Consistent marginals for the spin-(½, 1) Heisenberg sawtooth chain with a field along z

Each cell n ∈ ℤ has spins aₙ and bₙ of lengths ½ and 1 (ħ = 1), and

H = Σₙ [−aₙ·bₙ − bₙ·aₙ₊₁ + 2 aₙ·aₙ₊₁ − aᶻₙ − bᶻₙ].

Bound the ground-state energy per cell, e, by requiring a cluster's density matrix to look translation invariant.

Gaps and percentages come from the printed, rounded numbers.

On the consecutive sites a₁, b₁, a₂, b₂, a₃ (written a₁…a₃), sharing each term equally among its copies gives

K = −(1/2) (a₁·b₁ + a₂·b₂ + b₁·a₂ + b₂·a₃ + bᶻ₁ + bᶻ₂) + a₁·a₂ + a₂·a₃ − (1/3) (aᶻ₁ + aᶻ₂ + aᶻ₃),

whose translates add up to H. The lowest sectors of K begin at −1.938 for total Sᶻ = 3/2 (12 states), −2.3833 for 5/2 (5) and −2 for 7/2 (1). The lowest is a root of 72λ³ + 312λ² + 377λ + 101. So e ≥ −2.3833 (bounds are verified and rounded outwards). Averaged over translations, the true state has the same reduced density matrix (marginal) on a₁b₁a₂ and a₂b₂a₃, and minimizing ⟨K⟩ under that condition raises the bound to −7/3. To see what matters, each row below requires one more operator to have the same mean on all its copies in the cluster. Each was picked for its gain and simplicity, from up to 13 tried at that step.

operator | copies' means in the previous optimal density matrix | e ≥ | part of the full gain so far
aᶻₙ | 0.27, −0.03, 0.27 | −7/3 | 100%

The multipliers of these conditions add terms that cancel between translates. Rounded, they give the certificate

K′ = −0.5 a₁·b₁ − 0.5 a₂·b₂ − 0.5 b₁·a₂ − 0.5 b₂·a₃ + a₁·a₂ + a₂·a₃ − (1/6) aᶻ₁ − (2/3) aᶻ₂ − (1/6) aᶻ₃ − 0.5 bᶻ₁ − 0.5 bᶻ₂.

On |½, 1, ½, 1, −½⟩, |½, 1, ½, 0, ½⟩, |½, 1, −½, 1, ½⟩, |½, 0, ½, 1, ½⟩, |−½, 1, ½, 1, ½⟩ the matrix is [[−11/6, −0.25√2, 0.5, 0, 0], [−0.25√2, −1, −0.25√2, 0, 0], [0.5, −0.25√2, −4/3, −0.25√2, 0.5], [0, 0, −0.25√2, −1, −0.25√2], [0, 0, 0.5, −0.25√2, −11/6]]. The lowest sectors of K′ begin at −2.110 for total Sᶻ = 3/2, −7/3 for 5/2 and −2 for 7/2. So e ≥ −7/3.

On a₁…a₄, equal shares give −2.2965, and equal marginals on a₁…a₃ and a₂…a₄ give −2.2524.

operator | copies' means in the previous optimal density matrix | e ≥ | part of the full gain so far
aᶻₙ | 0.38, 0.12, 0.12, 0.38 | −2.2532 | 98%

Rounded, the multipliers of these conditions give

K″ = −0.35 a₁·b₁ − 0.3 a₂·b₂ − 0.35 a₃·b₃ − 0.35 b₁·a₂ − 0.3 b₂·a₃ − 0.35 b₃·a₄ + 0.65 a₁·a₂ + 0.7 a₂·a₃ + 0.65 a₃·a₄ − 0.1 aᶻ₁ − 0.4 aᶻ₂ − 0.4 aᶻ₃ − 0.1 aᶻ₄ − 0.35 bᶻ₁ − 0.3 bᶻ₂ − 0.35 bᶻ₃.

On |½, 1, ½, 1, ½, 1, −½⟩, |½, 1, ½, 1, ½, 0, ½⟩, |½, 1, ½, 1, −½, 1, ½⟩, |½, 1, ½, 0, ½, 1, ½⟩, |½, 1, −½, 1, ½, 1, ½⟩, |½, 0, ½, 1, ½, 1, ½⟩, |−½, 1, ½, 1, ½, 1, ½⟩ the matrix is [[−1.875, −0.175√2, 0.325, 0, 0, 0, 0], [−0.175√2, −1.3, −0.175√2, 0, 0, 0, 0], [0.325, −0.175√2, −1.625, −0.15√2, 0.35, 0, 0], [0, 0, −0.15√2, −1.4, −0.15√2, 0, 0], [0, 0, 0.35, −0.15√2, −1.625, −0.175√2, 0.325], [0, 0, 0, 0, −0.175√2, −1.3, −0.175√2], [0, 0, 0, 0, 0.325, −0.175√2, −1.875]]. The lowest sectors of K″ begin at −2.241 for total Sᶻ = 3, −2.25475 for 4 and −2 for 5. So e ≥ −2.2548. The last row's −2.2532 uses the multipliers before rounding, and the full −2.2524 uses all the conditions, in separate certificates.

Matrix-product states of bond dimension χ give e ≤ −2.185 (χ = 2), −2.200 (χ = 4), −2.201 (χ = 8) and −2.202 (χ = 32). The best product state found has −2.062, so the correlation energy is about 0.140. The table's three lower bounds impose no condition, equal means for the terms of H, and equal marginals. The gap from the third to −2.202 is given relative to the correlation energy.

best cluster tried of each length | states | no condition | terms of H | marginals | gap | time
a₁b₁a₂ | 12 | −2.5 | −2.5 | −2.5 | 213% | 0.3 s
a₁…b₂ | 36 | −2.648 | −2.5 | −2.5 | 213% | 0.04 s
a₁…a₃ | 72 | −2.3833 | −7/3 | −7/3 | 94% | 0.05 s
a₁…b₃ | 216 | −2.480 | −7/3 | −7/3 | 94% | 0.1 s
a₁…a₄ | 432 | −2.2965 | −2.253 | −2.2524 | 36% | 0.4 s

Hence −2.2524 ≤ e ≤ −2.202. The lower bound comes from the marginals on a₁…a₄, by a separate certificate that is not printed. On a₁…a₄, operators outside H close 1% of the gap left at −2.253.

uncertified mean | optimum on 5 spins | on 7 | trial state
aₙ·bₙ | 0.167 | 0.227 | 0.227
bₙ·aₙ₊₁ | 0.167 | 0.227 | 0.227
aₙ·aₙ₊₁ | −0.417 | −0.289 | −0.271
aᶻₙ | 0.167 | 0.222 | 0.212
bᶻₙ | 1.000 | 0.997 | 0.994

The optimum has entropy under 0.01 bits on a₁…a₃ but 0.92 on a₁b₁a₂, a drop that no translation-invariant state can have. On a₁…a₄ the drop is 0.52 bits.

With coefficient g on O = aᶻₙ + bᶻₙ, equal marginals within a₁…a₄ and freshly optimized trial states with χ ≤ 16 give:

g | e ≥ | e ≤ | product state | gap | ⟨O⟩ at the optimum | in the trial state
−0.25 | −1.385 | −1.332 | −1.066 | 20% | 1.102 | 1.113
−0.5 | −1.665 | −1.614 | −1.391 | 23% | 1.137 | 1.144
−1 | −2.2524 | −2.201 | −2.062 | 37% | 1.220 | 1.206
−1.5 | −2.876 | −2.823 | −2.766 | 93% | 1.250 | 1.285
−2 | −3.500001 | −3.499999 | −3.500000 | too little correlation energy | 1.319 | 1.500